Classical Heisenberg spins on the stacked honeycomb lattice, with J₁, J₂ and J₃

The infinite stacked honeycomb lattice consists of the integer points (x, y, z) with x − y not divisible by 3, with metric R² = x² + xy + y² + 2z². Each site has a classical unit vector S in three dimensions, and H = Σ J Sᵢ·Sⱼ, counting each pair once, with couplings labelled by symmetry class.

class | R² | example | pairs per site
1 | 1 | (1,0,0) to (0,1,0) | 3/2
2 | 2 | (1,0,0) to (1,0,1) | 1
3 | 3 | (0,1,0) to (1,0,1), Δz = ±1 | 3

Bound the ground-state energy per site, E₀, for (J₁, J₂, J₃) = (4, 3, 1), (10, −5, −1), (5, −1, −1) and (−4, 1, −1).

The Luttinger–Tisza method relaxes |S| = 1 on every site to ⟨|S|²⟩ = 1 on average. The energy is then a quadratic form in Fourier modes, so E₀ ≥ min λ(k), where λ is the lowest eigenvalue of Λ = ½ Σ J e^(ik·r), summed over the separations r from one sublattice to another. Here k·r = ux + vy + wz, and the sublattices are those of (0,1,0) and (1,0,0). The nonzero upper entries are
Λ₁₁ = Λ₂₂ = J₂ cos w
Λ₁₂ = (1/2)J₁(e^(i(u−v)) + e^(iv) + e^(−iu)) + (1/2)J₃(e^(i(u−v+w)) + e^(i(u−v−w)) + e^(i(v+w)) + e^(i(v−w)) + e^(i(−u+w)) + e^(i(−u−w)))

Symmetric points of the zone, with some exact eigenvalues, are:
k₁ = (0°, 0°, 0°): (2J₂ − 3J₁ − 6J₃)/2, (3J₁ + 2J₂ + 6J₃)/2
k₂ = (120°, 0°, 0°): J₂ (×2)
k₃ = (−60°, 60°, 0°): (2J₂ − J₁ − 2J₃)/2, (J₁ + 2J₂ + 2J₃)/2
k₄ = (0°, 0°, 180°): (3J₁ − 2J₂ − 6J₃)/2, (6J₃ − 3J₁ − 2J₂)/2
k₅ = (120°, 0°, 180°): −J₂ (×2)
k₆ = (120°, 60°, 180°): (J₁ − 2J₂ − 2J₃)/2, (2J₃ − J₁ − 2J₂)/2

For (4, 3, 1), in terms of each class's mean C = ⟨Sᵢ·Sⱼ⟩, the energy per site is E = 6C₁ + 3C₂ + 3C₃ ≥ −12. A squared sum of the spins a, b, c, … of a cluster is never negative, and averaging it over the cluster's symmetry images constrains these means. Brackets give the classes of its pairs.
On the rectangle a (1,0,0), b (0,1,0), c (1,0,1), d (0,1,1) [ab, cd in class 1; ac, bd in 2; ad, bc in 3], ⟨|a + b + c + d|²⟩ = 4 + 4C₁ + 4C₂ + 4C₃, so L₁ = 1 + C₁ + C₂ + C₃ ≥ 0. So E + 6 = 3L₁ + 3(1 + C₁) ≥ 0.
In floating point, λ = −6, 3, 0, −6, −3, −4 at the symmetric points. The least found is −6, at k₁ and k₄.
Collinear spins at azimuth k·r + φ on the site at r (one φ for each sublattice), with k = (0°, 0°, 180°), φ = (0°, 180°), all at polar angle 90° (as whenever none is given), have C = (−1, −1, 1) and E = −6. So E₀ = −6. Relative to the size of the upper bound, the gaps were 100% (bonds) and 0 (squares). The lower bound used only ⟨|S|²⟩ = 1, so it holds for every mode. The uniform mode has eigenvalue 12, so at magnetization M, E ≥ −6 + 18M², and a field h ≥ 36, which adds −hM, saturates the spins.

For (10, −5, −1), E = 15C₁ − 5C₂ − 3C₃ ≥ −23.
On the right triangle a (1,0,0), b (0,1,0), c (1,0,1) [ab in 1; ac in 2; bc in 3], ⟨|3a + 2b − c|²⟩ = 14 + 12C₁ − 6C₂ − 4C₃, so L₂ = 7 + 6C₁ − 3C₂ − 2C₃ ≥ 0. So E + 17 = (3/2)L₂ + 6(1 + C₁) + (1/2)(1 − C₂) ≥ 0.
Here λ = −17, −5, −9, −13, 5, −1 at the symmetric points. The least found is −17, at k₁.
Collinear spins with k = (0°, 0°, 0°), φ = (0°, 180°) have C = (−1, 1, −1) and E = −17. So E₀ = −17. The gaps were 35% (bonds) and 0 (squares).

For (5, −1, −1), E = (15/2)C₁ − C₂ − 3C₃ ≥ −23/2.
On the sites of L₂, ⟨|a + 2b − c|²⟩ = 6 + 4C₁ − 2C₂ − 4C₃, so L₃ = 3 + 2C₁ − C₂ − 2C₃ ≥ 0. So E + 19/2 = L₃ + (11/2)(1 + C₁) + (1 − C₃) ≥ 0.
Here λ = −11/2, −1, −5/2, −19/2, 1, −5/2 at the symmetric points. The least found is −19/2, at k₄.
Collinear spins with k = (0°, 0°, 180°), φ = (0°, 180°) have C = (−1, −1, 1) and E = −19/2. So E₀ = −19/2. The gaps were 21% (bonds) and 0 (squares).

For (−4, 1, −1), E = −6C₁ + C₂ − 3C₃ ≥ −10.
On the sites of L₂, ⟨|a − 2b + c|²⟩ = 6 − 4C₁ + 2C₂ − 4C₃, so L₄ = 3 − 2C₁ + C₂ − 2C₃ ≥ 0. So E + 8 = L₄ + 4(1 − C₁) + (1 − C₃) ≥ 0.
Here λ = −8, 1, −2, −4, −1, −2 at the symmetric points. The least found is −8, at k₁.
Collinear spins with k = (0°, 0°, 0°), φ = (0°, 0°) have C = (1, 1, 1) and E = −8. So E₀ = −8. The gaps were 25% (bonds) and 0 (squares).